The saturation field of a spin-(½, ½, 1) Heisenberg strip with three sites, two triangles and three pentagons per cell

Each cell n ∈ ℤ has spins aₙ, bₙ and cₙ of lengths ½, ½ and 1 (ħ = 1), and

H = H₀ − h Sᶻ_total, with H₀ = Σₙ [aₙ·bₙ − 1.5 (aₙ·aₙ₊₁ + bₙ·bₙ₊₁) + aₙ·bₙ₊₁ + bₙ·cₙ + cₙ·aₙ₊₂].

Bracket h_sat, the least h at which the polarized state is a ground state.

Bounds are rounded outwards (lower ones down, upper ones up), but values after ≈ are rounded to the nearest.

The polarized state has ⟨H₀⟩ = 2 × 1/4 − 2 × 1.5 × 1/4 + 2 × 1/2 = 0.75 per cell. A magnon (one spin lowered by a step) of momentum k costs an eigenvalue of h + T, where the Hermitian matrix T has

T_aa = −0.5 − 1.5 cos k, T_bb = −0.5 − 1.5 cos k, T_cc = −1, T_ab = 0.5 (1 + e^(ik)), T_ac = 0.5√2 e^(−2ik), T_bc = 0.5√2.

With u = cos k, det(h + T) = h³ − 3uh² − 2h² + 2.25u²h + 4uh − 0.25h + 2u³ − 1.25u² − u + 0.25. This is h(h − 3)(h − 2) at k = 0 and (h + 1)(h² − 2) at k = π. Over all k, the largest root in h occurs at k ≈ 0.092π. Below it a magnon lowers the energy, so h_sat ≥ h₁ ≈ 3.006377.

For each spin let ν = s − Sᶻ and β = S⁺/√(2s). Then, summing the quadratic form over sites, H = const + β†(h + T)β + V, with

V = Σₙ [ν(aₙ)ν(bₙ) − 1.5 [ν(aₙ)ν(aₙ₊₁) + ν(bₙ)ν(bₙ₊₁)] + ν(aₙ)ν(bₙ₊₁) + ν(bₙ)ν(cₙ) + ν(cₙ)ν(aₙ₊₂) + (h − 1) ν(cₙ)(ν(cₙ) − 1)/2].

Magnons attract through ν(aₙ)ν(aₙ₊₁) and ν(bₙ)ν(bₙ₊₁), so h₁ might not suffice.

From above, H is the sum of the translates of

K = (1/2) (a₂·b₂ + a₃·b₃) − (3/2) (a₂·a₃ + b₂·b₃) + a₂·b₃ + b₂·c₂ + c₁·a₃ − h[(1/2) (aᶻ₂ + aᶻ₃ + bᶻ₂ + bᶻ₃ + cᶻ₁ + cᶻ₂)],

whose polarized state lies below all its states with 1, 2, 3 and 4 magnons beyond h ≈ 3.4495, 3.126, 2.653 and 2.037 respectively (no larger number needs more than the highest of these), so h_sat ≤ 3.450. Adding to K the best terms that cancel between translates gives 3.00638.

So 3.00637 ≤ h_sat ≤ 3.00638, which is within 0.00001 of h₁. The upper bound comes from K with the best terms added, by a separate certificate that is not printed.

With coupling g on aₙ·bₙ + aₙ·bₙ₊₁ + bₙ·cₙ + cₙ·aₙ₊₂, the cluster c₁…a₄ confirms each h₁ as h_sat to 0.00001:

g | h₁ | reached at
0.25 | 0.75 | k = 0
0.5 | 1.5 | k = 0
1.5 | 4.5657 | k ≈ 0.163π
2 | 6.1567 | k ≈ 0.198π
3 | 9.3802 | k ≈ 0.236π